Finite-size gap criteria for a 4-state chain with a matrix-product ground state

On an infinite chain with the states |0⟩, |1⟩, |2⟩, |3⟩, Ω has amplitudes ⋯A(s₁)A(s₂)⋯, where
A(0) = [[2,0], [1,3]]
A(1) = [[2,1], [−1,−1]]
A(2) = [[1,−1], [−1,−1]]
A(3) = [[3,2], [2,2]]
In H = Σhᵢ, each h projects 2 adjacent sites on the kernel of their density matrix in Ω. Bound the bulk gap Δ.

All bounds are rounded outwards (lower ones down, upper ones up). The percentage width comes from the printed bounds.

The entries of A(s₁)A(s₂) give the 2-site states that occur in Ω:
(1,1): 4|00⟩ + 4|01⟩ + 2|02⟩ + 6|03⟩ + 5|10⟩ + 3|11⟩ + |12⟩ + 8|13⟩ + |20⟩ + 3|21⟩ + 2|22⟩ + |23⟩ + 8|30⟩ + 4|31⟩ + |32⟩ + 13|33⟩
(1,2): 2|01⟩ − 2|02⟩ + 4|03⟩ + 3|10⟩ + |11⟩ − 3|12⟩ + 6|13⟩ − 3|20⟩ + 2|21⟩ + 6|30⟩ + |31⟩ − 5|32⟩ + 10|33⟩
(2,1): 5|00⟩ − |01⟩ − 2|02⟩ + 9|03⟩ − 3|10⟩ − |11⟩ − 5|13⟩ − 3|20⟩ − |21⟩ − 5|23⟩ + 6|30⟩ + 2|31⟩ + 10|33⟩
(2,2): 9|00⟩ − 2|01⟩ − 4|02⟩ + 8|03⟩ − 3|10⟩ + 2|12⟩ − 4|13⟩ − 3|20⟩ + 2|22⟩ − 4|23⟩ + 6|30⟩ − 4|32⟩ + 8|33⟩
They span 4 of 16 dimensions. Products of length 1 span all 2×2 matrices and 2 sites have exactly 4 zero-energy states. So on any longer stretch those differ only by their end indices, and Ω is the infinite chain's only one. The range of h is the orthogonal complement, spanned by these vectors:
|03⟩ − |22⟩ + |23⟩ + |30⟩ − |33⟩
|00⟩ + |02⟩ + |10⟩ − |11⟩ − |12⟩ − |21⟩ − |31⟩
|01⟩ + |10⟩ − |13⟩ − |20⟩ − |21⟩ + |22⟩ + |23⟩
|00⟩ + |01⟩ − |03⟩ − |10⟩ − |11⟩ − |12⟩ + |21⟩ + |31⟩
|02⟩ − |11⟩ + 2|21⟩ − |23⟩ − |31⟩
|03⟩ + |10⟩ − |12⟩ + |20⟩ + |22⟩ − |23⟩ − |30⟩ − |31⟩
|00⟩ + |01⟩ + |13⟩ − |20⟩ − |21⟩ − |22⟩ − |23⟩ + |31⟩ − |33⟩
|01⟩ + |02⟩ − 2|10⟩ + |23⟩ + |31⟩ − |32⟩
|11⟩ − 2|20⟩ + |21⟩ + |30⟩ + |32⟩ − |33⟩
|00⟩ − |02⟩ + |03⟩ + |10⟩ − |12⟩ − |22⟩ + |23⟩ − |30⟩ − |31⟩ + |32⟩
|01⟩ + |10⟩ − |13⟩ + |20⟩ − |22⟩ + |30⟩ − 2|31⟩
|00⟩ + |01⟩ + |02⟩ − |03⟩ + |10⟩ − |13⟩ − |21⟩ − |22⟩ − |30⟩ − |32⟩ + |33⟩

H² is H plus anticommutators, and only those of overlapping terms can be negative. Projectors obey {h₁,h₂} ≥ −c(h₁ + h₂), where c² is the largest eigenvalue x < 1 of h₁h₂. Its distinct blocks with such an x above 0:
On the 64 states connected to |000⟩ h₁ and h₂ have ranks 48 and 48; x = 0.560
So c ≤ 0.749: H² ≥ (1 − 2c)H has coefficient −0.498 and fails.

Finite-size criteria. Let εₘ be the least nonzero level of m consecutive terms. Here ε₄ ≥ 0.1425, so for weights wⱼ the translates of (Σwⱼhⱼ)² sum to at least ε₄(Σwⱼ)²H/4, by Cauchy–Schwarz. That sum counts the products of terms n apart with weight qₙ = Σwⱼwⱼ₊ₙ. Compared with q₁H², it lacks only products of commuting terms, which are ≥ 0, and h² = h bounds its excess.
Knabe's flat weights: w = (1, 1, 1, 1), q = (4, 3, 2, 1), so 3H² + H ≥ (4²/4)·0.1425H, which is empty unless ε₄ > 1/4.
Gosset and Mozgunov's j(m + 1 − j): w = (2, 3, 3, 2), q = (26, 21, 12, 4), so 21H² + 5H ≥ (10²/4)·0.1425H, which is empty unless ε₄ > 1/5.

The transfer map E(X) = ΣA(s)XA(s)ᵀ is [[18,7,7,6], [5,9,4,4], [5,4,9,4], [7,9,9,15]] on X₁₁,X₁₂,X₂₁,X₂₂. From (x − 5)²(x − 10)(x − 31) = 0 its top eigenvalue is λ = 31, with left eigenvector L = [[108,83], [83,82]] and right R = [[2,1], [1,2]]. The next in modulus is 10, so the correlation length is 0.884.

One site has density matrix [[4656,1009,−1432,7099], [1009,510,−147,1749], [−1432,−147,708,−2121], [7099,1749,−2121,11052]]/16926. A single mode Σₓe^(ikx)(Oₓ − ⟨O⟩)Ω is orthogonal to Ω, so Δ is at most its energy f/S, where f and S are the Fourier sums over all x of ⟨O₀†HOₓ⟩ and of the connected Cₓ = ⟨O₀†Oₓ⟩. Cₓ and S come from unrounded values. The 9 best distinct bounds from the |s⟩⟨t|, with k the best multiple of π/2 or π/3 for each O:
O | ⟨O⟩ | C₀, C₁, C₂ | f | k | S | Δ ≤
|0⟩⟨2| | −0.0846 | 0.0347, 0.00641, 0.00247 | 0.0456 − 0.00324 cos k | 0 | 0.0550 | 0.771
|1⟩⟨1| | 85/2821 | 0.0292, 0.00254, 0.000805 | 0.03571 − 0.005432 cos k | 0 | 0.03667 | 0.826
|1⟩⟨3| | 0.103 | 0.642, 0.00322, 0.00291 | 0.765 − 0.120 cos k | 0 | 0.658 | 0.981
|2⟩⟨0| | −0.0846 | 0.268, 0.00641, 0.00247 | 0.2949 − 0.04090 cos k | 0 | 0.2883 | 0.882
|2⟩⟨1| | −7/806 | 0.0301, −0.000691, −0.000111 | 0.03435 − 0.008804 cos k | 0 | 0.02841 | 0.900
|2⟩⟨2| | 0.0418 | 0.0401, 0.00241, 0.000524 | 0.0489 − 0.00605 cos k | 0 | 0.0463 | 0.926
|2⟩⟨3| | −101/806 | 0.637, −0.000759, 0.00218 | 0.6776 − 0.1374 cos k | 0 | 0.6435 | 0.840
|3⟩⟨1| | 0.103 | 0.0195, 0.00322, 0.00291 | 0.02240 − 0.001734 cos k | 0 | 0.03554 | 0.582
|3⟩⟨2| | −101/806 | 0.0261, −0.000759, 0.00218 | 0.03069 − 0.006128 cos k | 0 | 0.03241 | 0.758
Optimizing a plane wave of one tensor B that replaces the A's on 1, 2, 3, 4 sites (12, 48, 192, 768 parameters, 4 s) gives Δ ≤ 0.150, 0.149, 0.1483, 0.1483 at k = 0.

The lower bounds from each length follow, but no length makes a finite-size criterion positive. A semidefinite program also finds a γ for which H² − γH splits into positive m-term pieces and positive distant products, so Δ ≥ γ.
m | largest matrix | εₘ ≥ | unknowns in the program | γ | seconds
2 | 64 | 0.2518 | 78 | 0.0397 | 0.08
3 | 256 | 0.1706 | 1830 | 0.1383 | 6
4 | 1024 | 0.1425 | – | not run | 2

So 0.1383 ≤ Δ ≤ 0.1483, a width of 6.7% of the upper bound.

Multiplying A(3) by t and rebuilding h gives these brackets, from γ on 3 terms and B on 3 sites:
t | correlation length | Δ
1/3 | 1.86 | 0.0397 to 0.0614
1/2 | 1.50 | 0.0656 to 0.0855
1 | 0.884 | 0.138 to 0.149
2 | 0.573 | 0.187 to 0.191
3 | 0.497 | 0.195 to 0.201